Symmetry sectors of spinless fermions on the complete bipartite graph of 2 + 4 sites

The bonds ⟨ij⟩ are 1–3, 1–4, 1–5, 1–6, 2–3, 2–4, 2–5, 2–6. N fermions have H = Σ [V nᵢnⱼ − t(cᵢ†cⱼ + cⱼ†cᵢ)]. Enclose the lowest eigenvalue E₀, and find its symmetry, for
  (a) N = 3; t = 3; V = 2
  (b) N = 3; t = 1; V = 3

The distance from E₀ to the levels of any other sector is rounded down.

(a) Label each site by its occupation, and order the creation operators by site. A symmetry relabels them, and reordering gives a sign. Split the 20 states by their signs under the site swap (1 2)(3 4)(5 6), the site swap (1 2)(3 5)(4 6) and the site swap (1 2)(3 6)(4 5). In a sector, the amplitudes of a few configurations fix the rest, and each row below gives Hψ at one of them.

Sector (+ + +), on 001110: one level, 0.

Sector (+ + −), on 111000, 101100, 101010: [[4, 6, 6], [6, 4, 0], [6, 0, 4]]. Its characteristic polynomial is x³ − 12x² − 24x + 224 = (x − 4)(x² − 8x − 56). The lowest root is 4 − 6√2 ≈ −4.4853.

Sector (+ − +), on 111000, 101100, 101001: [[4, 6, 6], [6, 4, 0], [6, 0, 4]]. Its polynomial is that of (+ + −).

Sector (+ − −), on 101010, 101001, 001110: [[4, 0, 6], [0, 4, −6], [6, −6, 0]]. Its polynomial is x³ − 8x² − 56x + 288 = (x − 4)(x² − 4x − 72). The lowest root is 2 − 2√19 ≈ −6.7178.

Sector (− + +), on 111000, 101010, 101001: [[4, 6, 6], [6, 4, 0], [6, 0, 4]]. Its polynomial is that of (+ + −).

Sector (− + −), on 101100, 101001, 001110: [[4, 0, −6], [0, 4, 6], [−6, 6, 0]]. Its polynomial is that of (+ − −).

Sector (− − +), on 101100, 101010, 001110: [[4, 0, −6], [0, 4, 6], [−6, 6, 0]]. Its polynomial is that of (+ − −).

Sector (− − −), on 111000: one level, 4.

So E₀ = 2 − 2√19 ≈ −6.7178, in sectors (+ − −), (− + −) and (− − +). Every level of the other sectors is at least 2.23 higher. A bound from the fully symmetric sector alone would have been false.

(b) Split the 20 states by their signs under the site swap (1 2)(3 4)(5 6), the site swap (1 2)(3 5)(4 6) and the site swap (1 2)(3 6)(4 5).

Sector (+ + +), on 001110: one level, 0.

Sector (+ + −), on 111000, 101100, 101010: [[6, 2, 2], [2, 6, 0], [2, 0, 6]]. Each diagonal entry, less the sizes of the rest of its row, gives the start of a Gershgorin disc: 2, 4, 4. So no level is below 2.

Sector (+ − +), on 111000, 101100, 101001: [[6, 2, 2], [2, 6, 0], [2, 0, 6]]. Gershgorin's discs start at 2, 4, 4. So no level is below 2.

Sector (+ − −), on 101010, 101001, 001110: [[6, 0, 2], [0, 6, −2], [2, −2, 0]]. Its polynomial is x³ − 12x² + 28x + 48 = (x − 6)(x² − 6x − 8). The lowest root is 3 − √17 ≈ −1.1231.

Sector (− + +), on 111000, 101010, 101001: [[6, 2, 2], [2, 6, 0], [2, 0, 6]]. Gershgorin's discs start at 2, 4, 4. So no level is below 2.

Sector (− + −), on 101100, 101001, 001110: [[6, 0, −2], [0, 6, 2], [−2, 2, 0]]. Its polynomial is that of (+ − −).

Sector (− − +), on 101100, 101010, 001110: [[6, 0, −2], [0, 6, 2], [−2, 2, 0]]. Its polynomial is that of (+ − −).

Sector (− − −), on 111000: one level, 6.

So E₀ = 3 − √17 ≈ −1.1231, in sectors (+ − −), (− + −) and (− − +). Every level of the other sectors is at least 1.12 higher. A bound from the fully symmetric sector alone would have been false.